Random springs in a harmonic ideal hexagonal close-packed lattice: the zero-point energy

Atoms of mass 1 on an infinite ideal hexagonal close-packed lattice move in three dimensions. A spring along the unit vector d costs ½K(d·(x_i − x_j))², with K = 1 to first neighbours (6 springs per atom). Independently, with probability 1/2, each spring has its stiffness multiplied by 9.
Bound the quantum ground-state energy per atom, e, with ħ = 1.

Bounds and ranges, including those in percent, are rounded outwards (lower ends down, upper ends up). Gaps and other percentages come from the printed bounds.

Let ξ = 1 or 9 be the factor on a spring's stiffness, so that ξ_k = ⟨ξᵏ⟩ = 5, 41, 365, 3281. With D the force-constant matrix in mass-weighted coordinates, e = ½ tr √D per atom. This is 2.8924 to 2.8930 if every ξ = 1, and 8.6772 to 8.6790 if every ξ = 9. It is jointly concave in the ξ's and, as a trace norm, jointly convex in their square roots. By Jensen's inequality, the uniform crystal with ξ = 5 gives e ≤ 6.469, and that with ξ = 4 = ⟨√ξ⟩² gives e ≥ 5.784. The latter is also the energy of two pure domains, up to rounding.

At most μ₀ = 3 modes per atom can have ω > 0. The moments μ_k = tr Dᵏ per atom are sums over closed walks on the springs. Staying on one has the weight K(1/m_i + 1/m_j), and stepping to another at the same atom ±K/m times the cosine of their angle. Using one spring j times brings a factor ξ_j:
μ₁ = 12ξ₁ = 60
μ₂ = 24ξ₂ + 36ξ₁² = 1884
μ₃ = 48ξ₃ + 216ξ₁ξ₂ + 78ξ₁³ = 71550
μ₄ = 96ξ₄ + 576ξ₁ξ₃ + (2746/9)ξ₂² + (9196/9)ξ₁²ξ₂ + (1967/18)ξ₁⁴ = 53904395/18

Now 2e sums ω over the modes, and μ_k sums ω²ᵏ. By Hölder's inequality, e ≤ ½√(μ₀μ₁) ≤ 6.709 and e ≥ ½√(μ₁³/μ₂) ≥ 5.353. Polynomials that are nonnegative for ω ≥ 0 and have no odd power beyond ω, summed over the modes, do better:
(ω − 3)²(ω − 6)²(ω² + 18ω + 99) = ω⁶ − 108ω⁴ + 6075ω² − 26244ω + 32076 ≥ 0, so 52488e ≤ 32076μ₀ + 6075μ₁ − 108μ₂ + μ₃, or e ≤ 6.265.
ω(ω − 4)²(ω − 7)²(149ω³ + 3278ω² + 25589ω + 74536) = 149ω⁸ − 20154ω⁶ + 987029ω⁴ − 25852400ω² + 58436224ω ≥ 0, so 116872448e ≥ 25852400μ₁ − 987029μ₂ + 20154μ₃ − 149μ₄, or e ≥ 5.881.

Such polynomials with n double roots need the moments up to μ_2n, and the best roots are Gauss nodes. The moments are exact, from an expansion in the fluctuations of ξ with the listed number of terms.
n | μ_2n/μ_(2n−1) | terms | e ≥ | e ≤ | gap/upper bound | seconds from n − 1 to n
2 | 41.9 | 7812 | 5.895 | 6.257 | 5.8% | 0.02
3 | 46.2 | 170028 | 6.055 | 6.192 | 2.2% | 0.4
4 | 48.7 | 3537604 | 6.116 | 6.176 | 0.97% | 14
In all, 6.116 ≤ e ≤ 6.176.

The random mixture lies 5.7% to 6.8% above two pure domains. At other probabilities, with n = 3:
probability | μ₁ | μ₂ | e ≥ | e ≤ | excess over domains
0.1 | 21.6 | 332.64 | 3.506 | 3.632 | 0.9% to 4.7%
0.25 | 36 | 828 | 4.490 | 4.652 | 3.4% to 7.3%
0.75 | 84 | 3228 | 7.444 | 7.525 | 2.9% to 4.1%
0.9 | 98.4 | 4172.64 | 8.184 | 8.241 | 1.0% to 1.8%